Borromean windows of AAABB and its parts, in exponential wells

Particles move in the three-dimensional continuum at zero total momentum, with H = Σkᵢpᵢ² + gΣxᵢⱼ v(rᵢⱼ), p = −i∇ and v(r) = −exp(−r). Here k = ħ²/2m is 1 for A and 1 for B, and x is 1 for AA, 1 for AB and 0 for BB. Like particles are bosons. For AAA, AAB, ABB, AAAB, AABB and AAABB, numbered as written, bound the critical g above which H has negative spectrum. Which can be bound while none of their parts is?

Bounds are rounded outwards (lower ones down, upper ones up), which can only narrow a proved window. The table's ratios come from the printed bounds, and are also rounded outwards.

Counting nodes at zero energy shows that p² + gv first binds at g₀ ∈ [1.4457, 1.4458]. So a pair binds at g₀(kᵢ + kⱼ)/x, which is in [2.891, 2.892] for AA and [2.891, 2.892] for AB.
If the kinetic energy T is at least Σaᵢⱼpᵢⱼ², with each pᵢⱼ conjugate to rᵢⱼ, then H ≥ 0 for g ≤ g₀ min(a/x). The naive shares (kᵢ + kⱼ)/(number of bodies − 1) drop each pair's overall motion, and Hall and Post's (kᵢ + kⱼ)(mᵢ + mⱼ)/Σm do not. Better still, take a simplex with squared edges Dᵢⱼ, put (Dⱼₗ − Dᵢₗ)/2Dᵢⱼ of each spectator's pₗ into pᵢⱼ, match T whenever pᵢ = −pⱼ and the rest vanish, and tune D until a is nearly proportional to x. Shares and their equations are exact rationals, used unrounded, and decimals of a/x are rounded down. In the other direction, a trial state has negative energy above g = ⟨T⟩/⟨−Σxv⟩.

AAA. For AA, the naive a/x = 1 gives 1.445, and Hall and Post's 4/3 gives 1.927. A Gaussian with ⟨r²⟩ ≈ 15.1 has ⟨T⟩ ≤ 0.5974 and ⟨Σxv⟩ ≤ −0.2050, so its energy is negative from g = 2.915.

AAB. For AA and AB, the naive a/x = (1, 1) gives 1.445, and Hall and Post's (4/3, 4/3) gives 1.927. Edges D₁₂ = 1 and D₁₃ = 1 give p₁₂ = (p₁ − p₂)/2 and p₁₃ = (p₁ − p₃)/2. Matching needs
a₁₂ + (1/2) a₁₃ = 2
(1/4) a₁₂ + (5/4) a₁₃ = 2
so T = (4/3) p₁₂² + (4/3) (p₁₃² + p₂₃²). Now a/x ≥ (4/3, 4/3), and nothing binds up to 1.927. A Gaussian with ⟨r²⟩ ≈ (15.1, 15.1) has ⟨T⟩ ≤ 0.5974 and ⟨Σxv⟩ ≤ −0.2050, so its energy is negative from g = 2.915.

ABB. For AB, the naive a/x = 1 gives 1.445, and Hall and Post's 4/3 gives 1.927. Edges D₁₂ = 26 and D₂₃ = 38 give p₁₂ = (p₁ − p₂)/2 + (3/13)p₃ and p₂₃ = (p₂ − p₃)/2. Matching needs
(725/676) a₁₂ + (1/4) a₂₃ = 2
(361/338) a₁₂ + a₂₃ = 2
so T = (676/363) (p₁₂² + p₁₃²) + (4/363) p₂₃². Now a/x ≥ 1.862, and nothing binds up to 2.691. A Gaussian with ⟨r²⟩ ≈ (15.1, 22.1) has ⟨T⟩ ≤ 0.5574 and ⟨Σxv⟩ ≤ −0.1366, so its energy is negative from g = 4.081.

AAAB. For AA and AB, the naive a/x = (2/3, 2/3) gives 0.963, and Hall and Post's (1, 1) gives 1.445. Edges D₁₂ = 1 and D₁₄ = 1 give p₁₂ = (p₁ − p₂)/2 and p₁₄ = (p₁ − p₄)/2. Matching needs
(3/2) a₁₂ + (1/2) a₁₄ = 2
(1/2) a₁₂ + (3/2) a₁₄ = 2
so T = (p₁₂² + p₁₃² + p₂₃²) + (p₁₄² + p₂₄² + p₃₄²). Now a/x ≥ (1, 1), and nothing binds up to 1.445. A Gaussian with ⟨r²⟩ ≈ (15.1, 15.1) has ⟨T⟩ ≤ 0.8961 and ⟨Σxv⟩ ≤ −0.4100, so its energy is negative from g = 2.186.

AABB. For AA and AB, the naive a/x = (2/3, 2/3) gives 0.963, and Hall and Post's (1, 1) gives 1.445. Edges D₁₂ = 63, D₁₃ = 75 and D₃₄ = 98 give p₁₂ = (p₁ − p₂)/2, p₁₃ = (p₁ − p₃)/2 + (2/25)p₂ + (23/150)p₄ and p₃₄ = (p₃ − p₄)/2. Matching needs
a₁₂ + 0.7056 a₁₃ = 2
(1/4) a₁₂ + 1.4620 a₁₃ + (1/4) a₃₄ ≈ 2
1.7074 a₁₃ + a₃₄ ≈ 2
so T ≈ 1.178 p₁₂² + 1.165 (p₁₃² + p₁₄² + p₂₃² + p₂₄²) + 0.01170 p₃₄². Now a/x ≥ (1.178, 1.164), and nothing binds up to 1.682. A Gaussian with ⟨r²⟩ ≈ (13.4, 15.6, 20.3) has ⟨T⟩ ≤ 0.8714 and ⟨Σxv⟩ ≤ −0.3407, so its energy is negative from g = 2.558.

AAABB. For AA and AB, the naive a/x = (1/2, 1/2) gives 0.722, and Hall and Post's (4/5, 4/5) gives 1.156. Edges D₁₂ = 46, D₁₄ = 52 and D₄₅ = 64 give p₁₂ = (p₁ − p₂)/2, p₁₄ = (p₁ − p₄)/2 + (3/52)(p₂ + p₃) + (3/26)p₅ and p₄₅ = (p₄ − p₅)/2. Matching needs
(3/2) a₁₂ + (529/676) a₁₄ = 2
(1/2) a₁₂ + (1201/676) a₁₄ + (1/4) a₄₅ = 2
(384/169) a₁₄ + a₄₅ = 2
so T = (1681/1922) (p₁₂² + p₁₃² + p₂₃²) + (845/961) (p₁₄² + p₁₅² + p₂₄² + p₂₅² + p₃₄² + p₃₅²) + (2/961) p₄₅². Now a/x ≥ (0.8746, 0.8792), and nothing binds up to 1.264. A Gaussian with ⟨r²⟩ ≈ (14.0, 15.7, 19.2) has ⟨T⟩ ≤ 1.178 and ⟨Σxv⟩ ≤ −0.6137, so its energy is negative from g = 1.920.

Sums of correlated Gaussians (their number and time in brackets) give upper bounds. A cluster also has negative spectrum once any part of it does, which gives the better upper bound 2.892 for ABB (from AB). The last column is the critical g relative to the g at which one of the cluster's pairs first binds, so it is at most 1.
cluster | critical g ≥ | ≤, small basis | ≤, large basis | ratio
AAA | 1.927 | 2.317 (8, 0.3 s) | 2.312 (32, 3.6 s) | [0.666, 0.800]
AAB | 1.927 | 2.332 (8, 0.2 s) | 2.312 (32, 1.6 s) | [0.666, 0.800]
ABB | 2.691 | 2.904 (8, 0.2 s) | 2.894 (32, 0.8 s) | [0.930, 1.000]
AAAB | 1.445 | 1.867 (6, 0.3 s) | 1.849 (28, 4.0 s) | [0.499, 0.640]
AABB | 1.682 | 2.118 (10, 0.4 s) | 2.108 (48, 11 s) | [0.581, 0.730]
AAABB | 1.264 | 1.672 (6, 1 s) | 1.661 (28, 20 s) | [0.437, 0.575]
AAA is bound with no bound part for 2.312 < g ≤ 2.891. AAB is bound with no bound part for 2.312 < g ≤ 2.891. For ABB no window below the pair's 2.891 is proved. AAAB is bound with no bound part for 1.849 < g ≤ 1.927. AABB has negative spectrum before any pair does, but AAB is only excluded up to 1.927, so which of them binds first is undecided. AAABB has negative spectrum before any pair does, but AAAB is only excluded up to 1.445, so which of them binds first is undecided.